Quantum Max Cut on a graph with 8 vertices and 16 edges

On 8 qubits, hᵢⱼ = (1 − SWAPᵢⱼ)/2 projects on a singlet. Bound the top eigenvalue λ of Σ hᵢⱼ over the 16 edges 1–2, 1–7, 1–8, 2–3, 2–4, 2–8, 3–4, 3–5, 3–8, 4–5, 4–7, 5–6, 5–7, 6–7, 6–8, 7–8.

Bounds are rounded outwards (lower ones down, upper ones up). Percentages come from the printed bounds, and the share of λ that the matching achieves is rounded down.

Any state's score bounds λ from below. A maximum cut, {1,4,5,8} | {2,3,6,7}, misses 1–8, 2–3, 4–5, 6–7, and scores 12/2 as a product state. Singlets on the matching 1–7, 2–4, 3–8, 5–6 leave 1/4 on the other edges, and score 4 + 12/4 = 7.

From above, a star of d edges has Σh ≤ (d+1)/2, so the positive parts of 2⟨h⟩ − 1 form a fractional matching. Its dual, yᵢ + yⱼ ≥ 1 with y = 1/2 on every vertex, gives λ ≤ (16 + 4)/2 = 10.

Squares of Hermitian operators are nonnegative, and expand by h² = h and {hᵢⱼ, hᵢₖ} = (hᵢⱼ + hᵢₖ − hⱼₖ)/2. Images are under (1 6)(2 5)(3 4)(7 8).
  (5 − 3(h₁₂ + h₁₇) − 2h₁₈)² = 25 − 13.5(h₁₂ + h₁₇) − 10h₁₈ − 4.5h₂₇ − 3(h₂₈ + h₇₈), weight 6, 2 images
  (2 − (h₁₂ + h₂₃ + h₂₄ + h₂₈))² = 4 − 1.5(h₁₂ + h₂₃ + h₂₄ + h₂₈) − 0.5(h₁₃ + h₁₄ + h₁₈ + h₃₄ + h₃₈ + h₄₈), weight 72, 2 images
  (8 − 3(h₂₃ + h₃₄) − 4(h₃₅ + h₃₈))² = 64 − 22.5(h₂₃ + h₃₄) − 28(h₃₅ + h₃₈) − 4.5h₂₄ − 6(h₂₅ + h₂₈ + h₄₅ + h₄₈) − 8h₅₈, weight 3, 2 images
  (8 − 4h₁₇ − 3(h₄₇ + h₆₇ + h₇₈) − 2h₅₇)² = 64 − 26h₁₇ − 21(h₄₇ + h₆₇ + h₇₈) − 15h₅₇ − 6(h₁₄ + h₁₆ + h₁₈) − 4h₁₅ − 3(h₄₅ + h₅₆ + h₅₈) − 4.5(h₄₆ + h₄₈ + h₆₈), weight 4, 2 images
The weighted sum is ≥ 0, with constant 2×6×25 + 2×72×4 + 2×3×64 + 2×4×64 = 1772. Dropping non-edges, each coefficient of −h should reach 204:
  1–2, 5–6: 6×13.5 + 72×1.5 + 4×3 = 201, short by 3 each
  1–7, 6–8: 6×13.5 + 4×26 + 4×4.5 = 203, short by 1 each
  1–8, 6–7: 6×10 + 72×0.5 + 4×6 + 4×21 = 204
  2–3, 4–5: 72×1.5 + 3×22.5 + 3×6 + 4×3 = 205.5
  2–4, 3–5: 72×1.5 + 3×4.5 + 3×28 = 205.5
  2–8, 5–7: 6×3 + 72×1.5 + 3×6 + 4×15 = 204
  3–4: 2×72×0.5 + 2×3×22.5 = 207
  3–8, 4–7: 72×0.5 + 3×28 + 4×21 = 204
  7–8: 2×6×3 + 2×4×21 = 204
Since h ≤ 1, λ ≤ (1772 + 8)/204 < 8.7255.

Diagonalization certifies 8.17523 ≤ λ ≤ 8.17524. Measured from the lower end, the stars are 22% off and these squares 6.7%. At level k of a hierarchy, a semidefinite program finds the best sum of squares of degree-k polynomials in Paulis or swaps:
  Pauli level 1 (16 moments): λ ≤ 10.5607, 29% off
  swap level 1 (130 moments): λ ≤ 8.2253, 0.61% off
  Pauli level 2 (130 moments): λ ≤ 8.1842, 0.11% off
  swap level 1 plus products of two edges (363 moments, 0.4 s): λ ≤ 8.17524, <0.001% off

Uncertified ⟨h⟩ at swap level 1 (in brackets, the top eigenstate), for one edge of each symmetry class: 0.75 (0.77) on 1–2, 0.65 (0.67) on 1–7, 0.39 (0.35) on 1–8, 0.36 (0.32) on 2–3, 0.68 (0.67) on 2–4, 0.24 (0.23) on 2–8, 0.33 (0.37) on 3–4, 0.72 (0.74) on 3–8, 0.31 (0.32) on 7–8. The relaxation puts 7.521 on the 21 pairs within {1…5,7,8}, where a total spin ≥ 1/2 allows (7 − 1)(7 + 3)/8 = 7.5. That constraint with its symmetry images gives 8.2207, closing 9% of the gap.

Total spin 4 scores 0. For each lower total spin S, the top eigenvalue, and its bound from swap level 1 with ⟨hS²⟩ = S(S+1)⟨h⟩ imposed:
  S = 3, irrep [7,1], dimension 8 − 1 = 7: x/2 ≈ 3.452, where x³ − 14x² + 60x − 76 = 0; bound 3.452
  S = 2, irrep [6,2], dimension 28 − 8 = 20: 5.865; bound 5.960
  S = 1, irrep [5,3], dimension 56 − 28 = 28: 7.426; bound 7.555
  S = 0, irrep [4,4], dimension 70 − 56 = 14: 8.175; bound 8.208
Only S = 0 has a bound reaching λ.

By the printed squares alone, the matching achieves 7/8.7255 ≥ 80.2% of λ.